Beyond T2 with three-electron density matrices: the isocyanomethyl anion (H₂CNC⁻), (8e, 7o)

The model geometry is Cs, with these bond lengths in Å: C1–N 1.38; C2–N 1.18; C1–H1, C1–H2 1.09. Angles: C1–N–C2 180°, H1–C1–N 112°, H1–C1–H2 112°. H is the Coulomb Hamiltonian of 8 electrons in the 7 natural orbitals of a ¹A′ CASSCF/def2-SVP solution, with 7 inner orbitals (6 a′, 1 a″) kept full. This finite model is defined by its integrals in double precision, and its lower bounds say nothing about the continuum.

Orbitals (Cs labels; main atomic weights):
1 (a′): σ(C2–N); C2 2s 76%, N 2p 10%
2 (a′): σ(C2–N); C2 2p 50%, N 2p 28%
3 (a″): π(C2–N); N 2p 64%, C2 2p 35%
4 (a′): π(C2–N); N 2p 54%, C2 2p 43%
5 (a′): π*(C2–N); C2 2p 54%, N 2p 37%
6 (a″): π*(C2–N); C2 2p 63%, N 2p 34%
7 (a′): σ*(C2–N); C2 2p 37%, N 2s 27%, C2 2s 21%

The determinant Φ with occupations |2222000⟩ lies at −131.1360 hartree. E is H's lowest singlet eigenvalue, in millihartree (mEh) from there, and −E will be called the correlation energy. How much of the gap that the two-electron conditions leave do the four three-electron conditions close, and which of them matter?

Energy bounds are rounded outwards (lower ones down, upper ones up). The gaps and percentages that follow come from the printed numbers, except the last sentence's shares, which are rounded to add up to 100%.

⟨H⟩ is linear in the one- and two-electron density matrices (the moments), so its minimum under conditions that every state obeys is a lower bound, here certified in interval arithmetic. The minimizing moments are called the optimum. With annihilators a, occupations n = a†a and their total N, ⟨B†B⟩ ≥ 0 for any linear combination B of monomials aa (D), a†a† (Q) or a†a (G). For aaa (T1) or a†aa (T2), the three-electron terms cancel in ⟨B†B + BB†⟩ ≥ 0. The moments are spin-invariant, and obey the sum rules ⟨X(N − 8)⟩ = ⟨XS_z⟩ = 0 for X = 1 or a†a.

Full CI (260 ¹A′ functions) gives a state Ψ with the leading weights |2222000⟩ 0.937, |2211110⟩ 0.017, |2220200⟩ 0.013, |2202020⟩ 0.013, |2121101⟩ 0.0053, |2112011⟩ 0.0052. Ψ proves E ≤ −116.8109 and is numerically exact, so a lower bound's gap to that is its own slack. With two-electron moments alone:
conditions | E ≥ | gap | gap over −E | seconds
DQG | −123.59 | 6.7791 | 5.8% | 0.2
DQG+T1 | −120.63 | 3.8191 | 3.3% | 0.3
DQG+T1+T2 | −117.484 | 0.6731 | 0.58% | 2.1

T1 and T2 each ask only that a sum of two squares be positive. With three-electron moments as further unknowns, each square can be held positive alone: ⟨B†B⟩ ≥ 0 for B of type aaa (D3) and a†a†a† (Q3), which add up to T1, and a†aa (E3) and a†a†a (F3), which add up to T2. The sum rules, now also with X = a†a†aa, tie the 56 electron triples to the 28 pairs. The unknowns grow from 365 to 3,903, and the new conditions are matrices of these sizes, by spatial symmetry.
operators | a′ | a″
D3, Q3, spin 1/2 | 60 | 52
D3, Q3, spin 3/2 | 15 | 20
E3, F3, spin 1/2 | 185 | 158
E3, F3, spin 3/2 | 75 | 72

Each line below adds some of them to DQG+T1+T2. An eigenvalue is the least value of a condition's mean square over B with coefficients of norm 1, and the last column has those below −10⁻⁵ of the conditions left out, at the optimum found. That optimum is uncertified. Its three-electron moments do not enter ⟨H⟩ and need not be unique, so one violated inequality can sometimes be mended at no cost, even where the whole condition cannot.
added | E ≥ | gap over −E | share of the DQG+T1+T2 gap closed | seconds | eigenvalues
D3 and Q3 | −117.484 | 0.58% | 0% | 53 | E3 −0.0053, F3 −0.0058
E3 | −116.9679 | 0.13% | 77% | 44 | Q3 −0.00057, F3 −0.00098
F3 | −116.8584 | 0.041% | 93% | 46 | D3 −0.00006, E3 −0.00028
E3 and F3 | −116.8318 | 0.018% | 97% | 54 | –
all four | −116.8313 | 0.017% | 97% | 57 | –

With D3 and Q3, the optimum violates F3, for example on orbitals 1 [σ(C2–N)] and 5, 6 [π*(C2–N)]. Take B₁ = a†₅↑a†₆↑a₁↓, B₂ = a†₁↑a†₅↑a₆↓ and B₃ = a†₁↑a†₆↑a₅↓.
rounded mean of | Ψ | optimum
B₁†B₁ = n₁↓(1−n₅↑)(1−n₆↑) = n₁↓ − n₁↓n₅↑ − n₁↓n₆↑ + n₁↓n₅↑n₆↑ | 0.94677 | 0.94545
B₂†B₂ = (1−n₁↑)(1−n₅↑)n₆↓ | 0.00197 | 0.00184
B₃†B₃ = (1−n₁↑)n₅↓(1−n₆↑) | 0.00137 | 0.00123
B₁†B₂ = (1−n₅↑)a†₁↑a†₁↓a₆↓a₆↑ | −0.03946 | −0.03965
B₁†B₃ = −(1−n₆↑)a†₁↑a†₁↓a₅↓a₅↑ | 0.03233 | 0.03240
B₂†B₃ = −(1−n₁↑)a†₆↑a†₆↓a₅↓a₅↑ | −0.00152 | −0.00100
For B = B₁ + 11B₂ − 12B₃, the last column gives ⟨B†B⟩ = 0.94545 + 121×0.00184 + 144×0.00123 − 22×0.03965 − 24×0.03240 + 264×0.00100 = −0.04069, against 0.13966 in Ψ. T2 lets this pass, because the optimum's ⟨BB†⟩ is about 6.0, which makes up for it. Imposing this 3×3 block alone gains next to nothing.

With E3, the optimum violates F3, for example on orbitals 1, 2 [σ(C2–N)] and 4 [π(C2–N)]. Take B₁ = a†₁↑a†₄↑a₁↓ and B₂ = a†₁↑a†₂↑a₄↓.
rounded mean of | Ψ | optimum
B₁†B₁ = (1−n₁↑)n₁↓(1−n₄↑) = n₁↓ − n₁↑n₁↓ − n₁↓n₄↑ + n₁↑n₁↓n₄↑ | 0.00004 | 0.00001
B₂†B₂ = (1−n₁↑)(1−n₂↑)n₄↓ | 0.00003 | −0.00003
B₁†B₂ = (1−n₁↑)a†₁↓a†₂↑a₄↓a₄↑ | 0.00000 | 0.00008
The last column's −0.00003 for B₂ is already impossible, and the cross term makes it worse. For B = B₁ − B₂, ⟨B†B⟩ = 0.00001 − 0.00003 − 2×0.00008 = −0.00018, against 0.00007 in Ψ. T2 lets this pass, because the optimum's ⟨BB†⟩ is about 0.028, which makes up for it. Imposing this 2×2 block alone gives E ≥ −116.9675, closing 0.3% of the gap of that rung.

With F3, the optimum violates E3, for example on orbitals 2 [σ(C2–N)], 3, 4 [π(C2–N)], 5, 6 [π*(C2–N)] and 7 [σ*(C2–N)]. Take B₁ = a†₄↓a₅↑a₂↑, B₂ = a†₃↓a₆↑a₂↑, B₃ = a†₅↓a₇↑a₅↑ and B₄ = a†₆↓a₇↑a₆↑.
rounded mean of | Ψ | optimum
B₁†B₁ = n₂↑(1−n₄↓)n₅↑ = n₂↑n₅↑ − n₂↑n₄↓n₅↑ | 0.015019 | 0.015061
B₂†B₂ = n₂↑(1−n₃↓)n₆↑ | 0.014445 | 0.014468
B₃†B₃ = n₅↑(1−n₅↓)n₇↑ | 0.000882 | 0.000830
B₄†B₄ = n₆↑(1−n₆↓)n₇↑ | 0.000852 | 0.000798
B₁†B₂ = −n₂↑a†₃↓a†₅↑a₆↑a₄↓ | −0.006055 | −0.006051
B₁†B₃ = −n₅↑a†₂↑a†₅↓a₇↑a₄↓ | −0.003424 | −0.003431
B₁†B₄ = a†₂↑a†₅↑a₄↓a†₆↓a₇↑a₆↑ = −a†₂↑a†₅↑a†₆↓a₇↑a₆↑a₄↓ | −0.000668 | −0.000663
B₂†B₃ = a†₂↑a†₆↑a₃↓a†₅↓a₇↑a₅↑ = a†₂↑a†₅↓a†₆↑a₇↑a₅↑a₃↓ | 0.000679 | 0.000674
B₂†B₄ = −n₆↑a†₂↑a†₆↓a₇↑a₃↓ | 0.003303 | 0.003304
B₃†B₄ = n₇↑a†₅↑a†₆↓a₆↑a₅↓ | −0.000021 | 0.000027
For B = B₁ + B₂ + 3B₃ − 3B₄, the last column gives ⟨B†B⟩ = 0.015061 + 0.014468 + 9×0.000830 + 9×0.000798 − 2×0.006051 − 6×0.003431 + 6×0.000663 + 6×0.000674 − 6×0.003304 − 18×0.000027 = −0.000795, against 0.001058 in Ψ. T2 lets this pass, because the optimum's ⟨BB†⟩ is about 0.18, which makes up for it. Imposing this 4×4 block alone gains next to nothing.

The optima can be compared with Ψ. In this selection, n with no arrow counts both spins, and S is an orbital's spin.
rounded mean of | Ψ | all four | DQG+T1+T2 | DQG
n₁ | 1.992 | 1.992 | 1.992 | 1.988
n₂ | 1.983 | 1.983 | 1.983 | 1.981
n₃ | 1.948 | 1.948 | 1.947 | 1.943
n₄ | 1.946 | 1.946 | 1.945 | 1.941
n₅ | 0.057 | 0.057 | 0.058 | 0.064
n₆ | 0.056 | 0.056 | 0.058 | 0.063
n₇ | 0.018 | 0.018 | 0.018 | 0.020
a†₅↑a†₅↓a₄↓a₄↑ | −0.116 | −0.116 | −0.117 | −0.119
a†₆↑a†₆↓a₃↓a₃↑ | −0.114 | −0.114 | −0.115 | −0.118
a†₇↑a†₇↓a₂↓a₂↑ | −0.044 | −0.044 | −0.044 | −0.050
S₄·S₅ | −0.015 | −0.015 | −0.014 | −0.015
S₃·S₆ | −0.015 | −0.015 | −0.014 | −0.015

So −116.8313 ≤ E ≤ −116.8109. The three-electron conditions divide the gap by about 0.6731/0.0204 = 33, for 27 times the run time. What is left is the sum of the certificate's squares in Ψ. In the one found, before rounding, F3 holds 76%, E3 holds 20% and Q3 holds 4%.